Stability against breakup of an exciton on a neutral donor with hole mass 1 and electron mass 1.5

Four point charges move in continuous three-dimensional space, with H = Σ pᵢ²/2mᵢ + Σᵢ<ⱼ qᵢqⱼ/rᵢⱼ and ħ = 1. Particles 1 to 4 have charges +1, −1, −1, +1 and masses ∞, 1.5, 1.5, 1. E is the bottom of the spectrum, with identical particles symmetric in space. Labels such as 12 name groups of particles. Is there a bound state, and by how much?

All bounds are rounded outwards (lower ones down, upper ones up), with T and the required −V rounded up. Percentages come from the printed numbers and, except the first trial function's, are rounded down.

By the HVZ theorem the continuum starts at the lowest breakup into two fragments. A trial energy proves binding only against lower bounds on those. A fragment with no attraction counts as 0, and a pair with attraction −g/r and ν = 1/mᵢ + 1/mⱼ has −g²/(2ν). Triples are bounded below by a verified local energy (Barta) or by their pairs. Upper bounds come from Gaussians or from their own breakups. Rounded outwards:
12, 13: g = 1, ν = 2/3, energy −0.75
24, 34: g = 1, ν = 5/3, energy −0.3
123: [−0.79570, −0.79162], at least 5.5% below its pair 12
124, 134: [−0.75140, −0.75000], not shown to be below its pair 12
234: [−0.31745, −0.31588], at least 5.2% below its pair 24

The breakups, up to symmetry, are:
fragments | their charges | energy
12 + 34 | 0, 0 | −1.05
123 + 4 | −1, +1 | [−0.79570, −0.79162]
124 + 3 | +1, −1 | [−0.75140, −0.75000]
234 + 1 | −1, +1 | [−0.31745, −0.31588]
14 + 23 | +2, −2 | 0
The lowest is 12 + 34.

A first trial function is exp(−Σ aᵢⱼrᵢⱼ²), with a₁₂ = a₁₃ = 0.28, a₂₄ = a₃₄ = 0.044 and the rest zero. Its kinetic energy is (3/2)Σaν ≈ (3/2)(2 × 0.28 × 2/3 + 2 × 0.044 × 5/3) ≈ 0.780. Each ⟨1/r⟩ is √(8/(πΩ)), where Ω is the pair's resistance in a network of conductances aᵢⱼ: Ω₁₂ = Ω₁₃ = 3.329, Ω₁₄ = 13.15, Ω₂₃ = 6.173, Ω₂₄ = Ω₃₄ = 12.91. The potential energy is −2 × 0.8746 + 0.4401 + 0.6423 − 2 × 0.4441 ≈ −1.555. The total, about −0.775, is 26% short of −1.05000.

Sums of such Gaussians, symmetrized and with every aᵢⱼ locally optimized as a random search adds terms, under a growing cap on their widths, give in ball arithmetic the upper bounds U. Margins are relative, and rounded down.
Gaussians | U | margin below −1.05000 | seconds
1 | −0.921 | −12.3% | 0.02
3 | −1.042 | −0.762% | 0.07
8 | −1.083 | 3.14% | 0.3
20 | −1.09979 | 4.74% | 0.9
60 | −1.10278 | 5.02% | 2.5
200 | −1.10303 | 5.05% | 11

U first passes −1.05000 with eight Gaussians. The system is bound, by at least 0.0530. A separate splitting of H into triples gives E ≥ −1.2530, so the binding energy is at most 0.203.

In the last trial state (⟨1/r⟩ is rounded so as to raise the energy, and ⟨r⟩ is uncertified):
pairs | qᵢqⱼ | ⟨1/r⟩ | ⟨r⟩ | ⟨r⟩ of the pair alone
12, 13 | −1 | 1.0753 | 1.61 | 1.00
14 | +1 | 0.44679 | 2.90 | –
23 | +1 | 0.52856 | 2.53 | –
24, 34 | −1 | 0.51534 | 2.80 | 2.50
Its potential energy is thus V ≤ −2.2059, and its kinetic energy is found to be T ≤ 0.68404/m₂ + 0.68404/m₃ + 0.19099/m₄. For other masses the same state, best dilated, gives E ≤ −V²/(4T). That proves binding if it's below each breakup whose fragments don't have opposite charges, since a 1/r tail binds any that do. For example:
change | T | E ≤ | those breakups ≥ | verdict
m₂ × 0.5 | 1.5591 | −0.7802 | −0.9643 (13 + 24) | undecided
m₂ × 0.9 | 1.1538 | −1.0543 | −1.0373 (13 + 24) | bound
m₂ × 1.1 | 1.0616 | −1.1459 | −1.1250 (12 + 34) | bound
m₂ × 2 | 0.87503 | −1.3902 | −1.8000 (12 + 34) | undecided
m₄ × 0.5 | 1.2941 | −0.9400 | −0.9375 (12 + 34) | bound
m₄ × 0.9 | 1.1243 | −1.0820 | −1.0313 (12 + 34) | bound
m₄ × 1.1 | 1.0857 | −1.1204 | −1.0674 (12 + 34) | bound
m₄ × 2 | 1.0076 | −1.2073 | −1.1786 (12 + 34) | bound
m₂ and m₃ × 0.5 | 2.0151 | −0.6036 | −0.5893 (12 + 34) | bound
m₂ and m₃ × 0.9 | 1.2044 | −1.0100 | −0.9623 (12 + 34) | bound
m₂ and m₃ × 1.1 | 1.0202 | −1.1924 | −1.1364 (12 + 34) | bound
m₂ and m₃ × 2 | 0.64702 | −1.8801 | −1.8750 (12 + 34) | bound
At the original masses it's enough that −V ≥ 2.1525 > √(4 × 1.1031 × 1.05000). The repulsions add up to at most 0.9754 and can only raise thresholds, so they could all be 5.4% stronger.

Suppose that only one level of the trial state's symmetry lay below ρ = −1.05000, which isn't proved. With the state's variance of 0.0254 and ρ − U ≥ 0.0530, Temple's inequality would give E ≥ −1.1030326 − 0.0254/0.0530 ≥ −1.583, no better than −1.2530. A further calculation, which weights the residual by the inverse kinetic energy (Lehmann and Goerisch), would give −1.103439. Without the hypothesis, this shows only that some level lies between that value and ρ.